Replacing the long-range repulsion in a 12-dot piece of the triangular lattice by a short-range lower bound

The dots, with one orbital each, lie on a triangular grid:

 1   2   3   4
       5   6   7
         8   9  10  11
                  12

The 20 nearest-neighbour bonds are 1–2–3–4, 5–6–7, 8–9–10–11–12, 2–5, 3–5, 3–6, 4–6, 4–7, 5–8, 6–8, 6–9, 7–9, 7–10 and 10–12. The Hamiltonian is H = −t Σ hᵢⱼ + U Σ nᵢ↑nᵢ↓ + Σ Vᵢⱼnᵢnⱼ, where hᵢⱼ = Σσ (c†ᵢσ cⱼσ + h.c.) hops along a bond. Here t = 1 and U = 20, so energies are in units of t. The last sum has each pair of dots once. At r spacings apart, Vᵢⱼ is 6/r rounded to 0.01.

E₀ is the lowest energy of this finite extended Hubbard model with three electrons. How much of the repulsion can a short-range model keep, while staying below it as an operator?

Bounds are rounded outwards (lower ones down, upper ones up), and the uniform repulsion W is rounded down. Errors come from the printed numbers.

Up to one-body terms the repulsion is ½Σᵢⱼ Vᵢⱼnᵢnⱼ, with Vᵢᵢ = U. Some of its rows are:
dot 1: 20.00, 6.00, 3.00, 2.00, 3.46, 2.27, 1.66, 2.27, 1.73, 1.38, 1.13, 1.15
dot 2: 6.00, 20.00, 6.00, 3.00, 6.00, 3.46, 2.27, 3.00, 2.27, 1.73, 1.38, 1.38
dot 3: 3.00, 6.00, 20.00, 6.00, 6.00, 6.00, 3.46, 3.46, 3.00, 2.27, 1.73, 1.66
dot 4: 2.00, 3.00, 6.00, 20.00, 3.46, 6.00, 6.00, 3.00, 3.46, 3.00, 2.27, 2.00
dot 5: 3.46, 6.00, 6.00, 3.46, 20.00, 6.00, 3.00, 6.00, 3.46, 2.27, 1.66, 1.73
dot 6: 2.27, 3.46, 6.00, 6.00, 6.00, 20.00, 6.00, 6.00, 6.00, 3.46, 2.27, 2.27

Put xᵢ = nᵢ − ρᵢ, with ρ = (0.56, 0.31, 0.16, 0.16, 0.14, 0.29, 0.13, 0.14, 0.13, 0.2, 0.39, 0.39) rounded from the density of H's numerical ground state and adjusted so that Σxᵢ = 0; all eigenvalues below are on such neutral vectors. If V − W is positive semidefinite on them, dropping ½x·(V − W)x can only lower the energy. This is Onsager's argument, and it leaves the repulsion W and a one-body potential. The simpler model's ground state, tried in the full H, also gives an upper bound. A uniform on-site W can be as large as V's least eigenvalue, 11.656, whose charge pattern is (0.12, −0.37, 0.33, −0.14, 0.27, −0.50, 0.33, −0.10, 0.30, −0.43, 0.09, 0.09). With W = 11.65, the dropped term's mean in H's numerical ground state is spread over V's eigenvectors as follows.

eigenvalue v | ⟨x²⟩ along it | ½(v − 11.65)⟨x²⟩
11.656 | 0.2227 | 0.001
11.906 | 0.1472 | 0.019
12.572 | 0.2785 | 0.128
12.931 | 0.2369 | 0.152
13.407 | 0.1896 | 0.167
14.107 | 0.3405 | 0.418
14.795 | 0.2311 | 0.363
17.491 | 0.1723 | 0.503
19.586 | 0.1338 | 0.531
23.157 | 0.0714 | 0.411
29.210 | 0.0325 | 0.285

A small semidefinite program then chooses, for each of three ranges, a W that is positive semidefinite on neutral vectors and makes that mean nearly least, and V − W ⪰ 0 is checked exactly after rounding. The longest-ranged W is not shown. The table has each entry where some W isn't 0.

dot or pair | V | W on-site | W up to one bond
1 | 20.00 | 16.36 | 17.42
2 | 20.00 | 9.84 | 15.07
3 | 20.00 | 11.36 | 15.66
4 | 20.00 | 12.84 | 16.73
5 | 20.00 | 11.65 | 14.98
6 | 20.00 | 12.39 | 15.21
7 | 20.00 | 10.60 | 14.78
8 | 20.00 | 13.09 | 16.47
9 | 20.00 | 10.42 | 14.29
10 | 20.00 | 11.85 | 14.83
11 | 20.00 | 13.87 | 16.31
12 | 20.00 | 13.91 | 16.60
1–2 | 6.00 | 0 | 2.48
2–3 | 6.00 | 0 | 1.85
2–5 | 6.00 | 0 | 1.36
3–4 | 6.00 | 0 | 2.65
3–5 | 6.00 | 0 | 1.72
3–6 | 6.00 | 0 | 2.07
4–6 | 6.00 | 0 | 2.16
4–7 | 6.00 | 0 | 2.25
5–6 | 6.00 | 0 | 1.92
5–8 | 6.00 | 0 | 2.32
6–7 | 6.00 | 0 | 1.73
6–8 | 6.00 | 0 | 2.29
6–9 | 6.00 | 0 | 1.57
7–9 | 6.00 | 0 | 1.68
7–10 | 6.00 | 0 | 1.77
8–9 | 6.00 | 0 | 2.03
9–10 | 6.00 | 0 | 1.37
10–11 | 6.00 | 0 | 1.94
10–12 | 6.00 | 0 | 1.91
11–12 | 6.00 | 0 | 2.75

Each interacting model's energy is certified by Cholesky factorization in every spin sector, in about 0.04 s. The best determinant found gives −0.272, which is 0.217 above the last row's upper bound. Errors are measured from that bound, as shares of this correlation energy.

W | largest eigenvalue of V − W | dropped term's mean in H's state | Σ⟨nᵢ↑nᵢ↓⟩ in the simpler model | E₀ ≥ | E₀ ≤ | lower bound's error
none (Hartree) | 29.21 | 14.957 | 0.24 | −21.756 | 7.062 | 9800%
uniform on-site | 17.56 | 2.978 | 0.02 | −4.622 | 0.985 | 1905%
on-site | 16.98 | 1.942 | 0.02 | −3.440 | 1.094 | 1360%
up to one bond | 8.94 | 0.523 | 0.01 | −1.077 | −0.393 | 271%
up to two bonds | 1.76 | 0.149 | 0.004 | −0.642 | −0.485 | 71%
all of V | 0.00 | 0.000 | 0.004 | −0.490 | −0.489 | –

A lower bound loses the dropped mean plus whatever the simpler model gains by relaxing: in the row “on-site”, 1.942 + 1.009 = 2.951. Cutting V off in the fluctuations x, while keeping the one-body potential, isn't safe. Taking U alone or U and the bonds' Vᵢⱼ as W leaves least eigenvalues of −8.34 and −8.98 in V − W, and gives energies of about 4.583 and −0.226, both above E₀.